A sum of squares for a compass model on an infinite decorated chain of four sites per cell

Each site has a spin ½ with Pauli matrices X, Y, Z, and a string is a product of these. H is the sum of h over all shifts of the site numbers by multiples of 4. Enclose the ground-state energy per cell, e₀, for
  (a) h = X₁X₂ + Z₁Z₄ + X₃X₄ + Y₃Y₅ + X₄X₇
  (b) h = −Y₁Y₂ − Z₁Z₄ − X₃X₄ − X₃X₅ − Y₄Y₇
  (c) h = −X₁X₂ − 2Z₁Z₄ − 2X₃X₄ − Y₃Y₅ − X₄X₇

Bounds are rounded outwards (lower ones down, upper ones up). Unless stated otherwise, percentages come from the rounded numbers as printed.

(a) Giving each term its own lowest eigenvalue, e₀ ≥ −5. The aim is to write the energy as a constant plus squares A†A, whose means cannot be negative. H is unchanged by shifts. Average the ground state over them, and write ≃ between operators that then have equal means. In A†A, two strings with real coefficients leave a cross term only if they commute, and a relative factor i reverses that. Take
  A₁ = 6 + 3Y₃Y₅ + 4X₅X₆ + 2Z₅Z₈ + iZ₁X₃Y₄ − iZ₁Y₄X₇ − X₃X₇
    A₁†A₁ = 68 + 36Y₃Y₅ + 48X₅X₆ + 24Z₅Z₈ − 14X₃X₇ + 6Z₁Z₃Y₄Y₅ − 8X₃X₅X₆X₇ − 4X₃Z₅X₇Z₈ ≃ 68 + 36Y₃Y₅ + 48X₁X₂ + 24Z₁Z₄ − 14X₃X₇ + 6Z₁Z₃Y₄Y₅ − 8X₃X₅X₆X₇ − 4X₃Z₅X₇Z₈
  A₂ = 4 + Z₁Z₄ + 2X₃X₄ + 2X₄X₇ + iZ₃X₄Y₅
    A₂†A₂ = 26 + 8Z₁Z₄ + 16X₃X₄ + 16X₄X₇ − 2Z₁Z₃Y₄Y₅ + 8X₃X₇ + 4Y₃Y₅
  A₃ = 2X₅X₆ + Z₅Z₈ + 2X₃X₇
    A₃² = 9 + 8X₃X₅X₆X₇ + 4X₃Z₅X₇Z₈
Let W = A₁†A₁ + 3A₂†A₂ + A₃², and compare it with the energy term by term:
operator | coefficient in W | in 48h
X₁X₂ | 48 | 48
Z₁Z₄ | 24 + 3·8 = 48 | 48
X₃X₄ | 3·16 = 48 | 48
Y₃Y₅ | 36 + 3·4 = 48 | 48
X₄X₇ | 3·16 = 48 | 48
X₃X₇ | −14 + 3·8 = 10 | 0
Z₁Z₃Y₄Y₅ | 6 + 3·(−2) = 0 | 0
X₃X₅X₆X₇ | −8 + 8 = 0 | 0
X₃Z₅X₇Z₈ | −4 + 4 = 0 | 0
1 | 68 + 3·26 + 9 = 155 | 0
So 48h ≃ W − 155 − 10X₃X₇. As ⟨W⟩ ≥ 0 and no string's mean exceeds 1 in size, e₀ ≥ (−155 − 10)/48 = −55/16 = −3.4375.

For an upper bound, take these blocks side by side (unnormalized, with Z = 1 on ↑), repeated every four sites:
  |↑⟩ + |↓⟩ on site 2, with ⟨X₂⟩ = 1
  3|↑↑↑⟩ + 4|↑↑↓⟩ − 3|↑↓↑⟩ − 2|↑↓↓⟩ − 2|↓↑↑⟩ − 3|↓↑↓⟩ + 4|↓↓↑⟩ + 3|↓↓↓⟩ on sites 3, 5 and 8, with ⟨X₃⟩ = −18/19, ⟨X₅⟩ = −17/19, ⟨X₈⟩ = 18/19, ⟨Y₃Y₅⟩ = ⟨Z₅Z₈⟩ = −6/19
A term's mean is the product of its parts' means in the blocks. This gives ⟨h⟩ = −17/19 − 6/19 + (−18/19)·(18/19) − 6/19 + (18/19)·(−18/19) = −1199/361 ≤ −3.3213.

Hence −3.4375 ≤ e₀ ≤ −3.3213, a gap of 3.5% of the trial energy's depth below the spectrum's mean (at 0). A ring of 12 sites gives −3.324 (uncertified). Of the unrounded lower bound's slack in that ring, in shares rounded to add up, the squares in turn hold 34%, 35%, 12%, and the leftover terms 19%.

(b) Term by term, e₀ ≥ −5. Average as before. Take
  A₁ = 2 − 3X₃X₅ + 2iX₃Z₅Y₆ − iX₃Y₅Z₈
    A₁†A₁ = 18 − 12X₃X₅ − 12Y₅Y₆ − 6Z₅Z₈ ≃ 18 − 12X₃X₅ − 12Y₁Y₂ − 6Z₁Z₄
  A₂ = 3Y₄ − 2Y₇ − iZ₁X₄ + 2iX₃Z₄
    A₂†A₂ = 18 − 12Y₄Y₇ − 6Z₁Z₄ − 12X₃X₄
Let W = A₁†A₁ + A₂†A₂:
operator | in W | in 12h
Y₁Y₂ | −12 | −12
Z₁Z₄ | −6 − 6 = −12 | −12
X₃X₄ | −12 | −12
X₃X₅ | −12 | −12
Y₄Y₇ | −12 | −12
1 | 18 + 18 = 36 | 0
So 12h ≃ W − 36. As ⟨W⟩ ≥ 0, e₀ ≥ −3.

For an upper bound, start from the uniform mixture with Y₁Y₂ = X₃X₄ = 1, repeated every four sites. With c = cos θ and s = sin θ, U = exp(iθG/2) has U†PU = cP + i·sPG if P anticommutes with G. Apply U, with all its repeats, in turn for
  G = X₃Z₅Y₆, c₁ = 21/29, s₁ = 20/29
  G = Z₁X₃Y₄, c₂ = 12/13, s₂ = 5/13
Only products of the fixed strings have nonzero means in the starting state, so ⟨Y₁Y₂⟩ = c₁c₂ = 252/377, ⟨Z₁Z₄⟩ = s₂ = 5/13, ⟨X₃X₄⟩ = c₂ = 12/13, ⟨X₃X₅⟩ = s₁c₂ = 240/377, ⟨Y₄Y₇⟩ = 0. This gives ⟨h⟩ = −252/377 − 5/13 − 12/13 − 240/377 = −985/377 ≤ −2.6127.

Hence −3 ≤ e₀ ≤ −2.6127, a gap of 15% of the trial energy's depth below the spectrum's mean (at 0). A ring of 12 sites gives −2.845. The squares hold 22%, 78%.

(c) Term by term, e₀ ≥ −7. Average as before. Take
  A₁ = 9 − 5Z₁Z₄ − 5X₃X₄ − 3X₄X₇ + 2iY₃Z₅X₆ − iY₃X₅Z₈
    A₁†A₁ = 145 − 90Z₁Z₄ − 90X₃X₄ − 54X₄X₇ + 30X₃X₇ + 20Z₃X₄Z₅X₆ − 10Z₃X₄X₅Z₈
  A₂ = 3 − 2Y₃Y₅ − 2X₅X₆ − Z₅Z₈ − iZ₃X₄Y₅
    A₂†A₂ = 19 − 12Y₃Y₅ − 12X₅X₆ − 6Z₅Z₈ − 4X₃X₄ − 4Z₃X₄Z₅X₆ + 2Z₃X₄X₅Z₈ ≃ 19 − 12Y₃Y₅ − 12X₁X₂ − 6Z₁Z₄ − 4X₃X₄ − 4Z₃X₄Z₅X₆ + 2Z₃X₄X₅Z₈
  A₃ = 1 − X₃X₇
    A₃² = 2 − 2X₃X₇
Let W = A₁†A₁ + 5A₂†A₂ + 15A₃²:
operator | in W | in 60h
X₁X₂ | 5·(−12) = −60 | −60
Z₁Z₄ | −90 + 5·(−6) = −120 | −120
X₃X₄ | −90 + 5·(−4) = −110 | −120
Y₃Y₅ | 5·(−12) = −60 | −60
X₄X₇ | −54 | −60
X₃X₇ | 30 + 15·(−2) = 0 | 0
Z₃X₄Z₅X₆ | 20 + 5·(−4) = 0 | 0
Z₃X₄X₅Z₈ | −10 + 5·2 = 0 | 0
1 | 145 + 5·19 + 15·2 = 270 | 0
So 60h ≃ W − 270 − 10X₃X₄ − 6X₄X₇. Thus e₀ ≥ (−270 − 10 − 6)/60 = −143/30 ≥ −4.7667.

For an upper bound, start from the uniform mixture with X₁X₂ = X₃X₄ = X₄X₇ = 1, repeated every four sites. Apply U, with all its repeats, in turn for
  G = Z₁Y₄X₇, c₁ = 15/17, s₁ = 8/17
  G = Y₃Z₅X₆, c₂ = 24/25, s₂ = −7/25
Then ⟨X₁X₂⟩ = ⟨X₃X₄⟩ = ⟨X₄X₇⟩ = c₁c₂ = 72/85, ⟨Z₁Z₄⟩ = s₁ = 8/17, ⟨Y₃Y₅⟩ = −c₁s₂ = 21/85. This gives ⟨h⟩ = −72/85 − 2·(8/17) − 2·(72/85) − 21/85 − 72/85 = −389/85 ≤ −4.5764.

Hence −4.7667 ≤ e₀ ≤ −4.5764, a gap of 4.2% of the trial energy's depth below the spectrum's mean (at 0). A ring of 12 sites gives −4.597. The squares hold 34%, 25%, 20%, and the leftover terms 21%.